Where are the electrons of Au²¹⁺?

The gold ion Au²¹⁺ has 58 electrons and a fixed nucleus, with H = Σᵢ(−½∇ᵢ² − 79/rᵢ) + W (continuum, nonrelativistic, atomic units), where W sums 1/rᵢⱼ over 1653 pairs. Let n count the electrons within R of the nucleus. Bound ⟨n⟩ in an exact ground state, of energy E, for R = 0.026, 0.089, 0.25, 0.47 and 0.79 bohr.

Bounds are rounded outwards (lower ones down, upper ones up). The gap and percentages come from the printed numbers.

The Hartree–Fock determinant [Kr] 4d¹⁰ 4f¹² ³H gives E ≤ −17693. So for any number t, a lower bound L on H + tn gives, in the ground state, t⟨n⟩ ≥ L − E ≥ L + 17693. Smearing the 58 electrons to Gaussians of width s lowers their repulsion, and their difference from a screening charge (charges q shaped like exp(−r²/a²)) has a positive Coulomb energy. Dropping that square gives Onsager's inequality W ≥ Σᵢu(rᵢ) − D, with u(r) = maxₛ[Σq erf(r/√(a² + s²))/r − 1/(√(2π)s)] and D = ΣΣqq′/√(π(a² + a′²)). That leaves independent electrons, whose lowest levels we add up. At t = 0, (q, a) = (1.6, 0.018), (6.3, 0.053), (15.9, 0.14), (33.8, 0.37) gives D ≤ 5809.80 (the unrounded sum of self-energies near 56.7, 299, 720, 1232 and cross terms near 203, 203, 165, 755, 643, 1533). At a few radii, with one term for each Gaussian and the smeared electron's self-energy last, adding the terms as rounded:

r | best s | u(r) | screened charge 79 − ru
0.01 | 0.013 | 76 + 129 + 127 + 103 − 31 = 404 | 75.0
0.02 | 0.015 | 62 + 124 + 127 + 103 − 27 = 389 | 71.2
0.05 | 0.024 | 31.4 + 97.7 + 121.3 + 102.2 − 16.6 = 336.0 | 62.2
0.1 | 0.039 | 16.0 + 61.0 + 106.4 + 100.1 − 10.2 = 273.3 | 51.7
0.2 | 0.064 | 8.0 + 31.5 + 74.2 + 92.7 − 6.2 = 200.2 | 39.0
0.5 | 0.15 | 3.20 + 12.60 + 31.78 + 62.43 − 2.66 = 107.35 | 25.3
1 | 0.37 | 1.60 + 6.30 + 15.89 + 33.57 − 1.08 = 56.28 | 22.7

Lower bounds on the filled levels of −½∇² − 79/r + u are 1s² −2731.52, 2s² −477.65, 2p⁶ −461.62, 3s² −128.91, 3p⁶ −121.08, 3d¹⁰ −106.15, 4s² −43.46, 4p⁶ −39.97, 4d¹⁰ −33.42, 4f¹² −24.50, so E ≥ −12188.80 − 5809.80 ≥ −17999. That gap, 306 or 1.7% of the upper bound's size, gets divided by t, so t can't be small, while a large t distorts the atom.

The term tn is a barrier of radius R for t > 0, which bounds the count from below, and a well for t < 0, which bounds it from above. The screening is refitted each time. The table has the best t tried from a round series, and, if that gives information, a smaller and a larger one.

R | t | L | count
0.026 | 700 | −16644 | ≥ 1.4
0.026 | 1500 | −15287 | ≥ 1.6
0.026 | 3000 | −13440 | ≥ 1.4
0.026 | −500 | −19070 | ≤ 2.8
0.026 | −1000 | −20240 | ≤ 2.6
0.026 | −2000 | −22987 | ≤ 2.7
0.089 | 150 | −16570 | ≥ 7.4
0.089 | 300 | −15316 | ≥ 7.9
0.089 | 700 | −13101 | ≥ 6.5
0.089 | −100 | −19053 | ≤ 13.6
0.089 | −200 | −20202 | ≤ 12.6
0.089 | −500 | −24347 | ≤ 13.4
0.25 | 50 | −16634 | ≥ 21.1
0.25 | 100 | −15421 | ≥ 22.7
0.25 | 200 | −13758 | ≥ 19.6
0.25 | −30 | −18891 | ≤ 40.0
0.25 | −70 | −20206 | ≤ 35.9
0.25 | −150 | −23330 | ≤ 37.6
0.47 | 20 | −17136 | ≥ 27.8
0.47 | 50 | −16084 | ≥ 32.1
0.47 | 100 | −14591 | ≥ 31.0
0.47 | −70 | −21699 | ≤ 57.3
0.47 | −150 | −26223 | ≤ 56.9
0.47 | −300 | −34834 | ≤ 57.2
0.79 | 15 | −17171 | ≥ 34.8
0.79 | 30 | −16457 | ≥ 41.2
0.79 | 70 | −15033 | ≥ 38.0
0.79 | −700 | −58568 | ≤ 58.4 (no information)

For the barrier of height 300 and radius 0.089, (q, a) = (1.8, 0.02), (4.5, 0.058), (18.1, 0.16), (33.3, 0.39) gives D ≤ 5287.50 and, per electron, the lower bounds 1s² −2475.21, 2s² −340.24, 2p⁶ −288.23, 3s² −105.43, 3d¹⁰ −97.24, 3p⁶ −95.49, 4s² −38.05, 4p⁶ −34.65, 4d¹⁰ −31.04, 4f¹² −26.43, so H + tn ≥ −10028.04 − 5287.50 ≥ −15316. Hence ⟨n⟩ ≥ (−15316 + 17693)/300 ≥ 7.9. Keeping the screening of t = 0 would give only 7.7.

For the well of depth 200 and radius 0.089, (q, a) = (1.6, 0.018), (7.1, 0.053), (15, 0.12), (34, 0.36) gives D ≤ 6268.88 and, per electron, the lower bounds 1s² −2900.38, 2p⁶ −604.05, 2s² −598.35, 3s² −137.89, 3p⁶ −128.99, 3d¹⁰ −126.69, 4s² −45.15, 4p⁶ −41.51, 4d¹⁰ −37.77, 4f¹² −23.14, so H + tn ≥ −13933.12 − 6268.88 ≥ −20202. Hence ⟨n⟩ ≤ (−20202 + 17693)/(−200) ≤ 12.6.

Taking the best rows, and that the count lies between 0 and 58:

R | subshells with ⟨r⟩ < R | determinant's count | certified count | enclosed charge 79 − ⟨n⟩
0.026 | 1s | 2.0 | 1.6 to 2.6 | 76.4 to 77.4
0.089 | 1s 2s 2p | 10.0 | 7.9 to 12.6 | 66.4 to 71.1
0.25 | 1s 2s 2p 3s 3p 3d | 28.3 | 22.7 to 35.9 | 43.1 to 56.3
0.47 | 1s 2s 2p 3s 3p 3d 4s 4p 4d 4f | 45.8 | 32.1 to 56.9 | 22.1 to 46.9
0.79 | 1s 2s 2p 3s 3p 3d 4s 4p 4d 4f | 57.0 | 41.2 to 58.0 | 21.0 to 37.8

The intervals span 50%, 47%, 47%, 54% and 29% of the determinant's counts. On average at most 16.8 electrons lie beyond 0.79 bohr.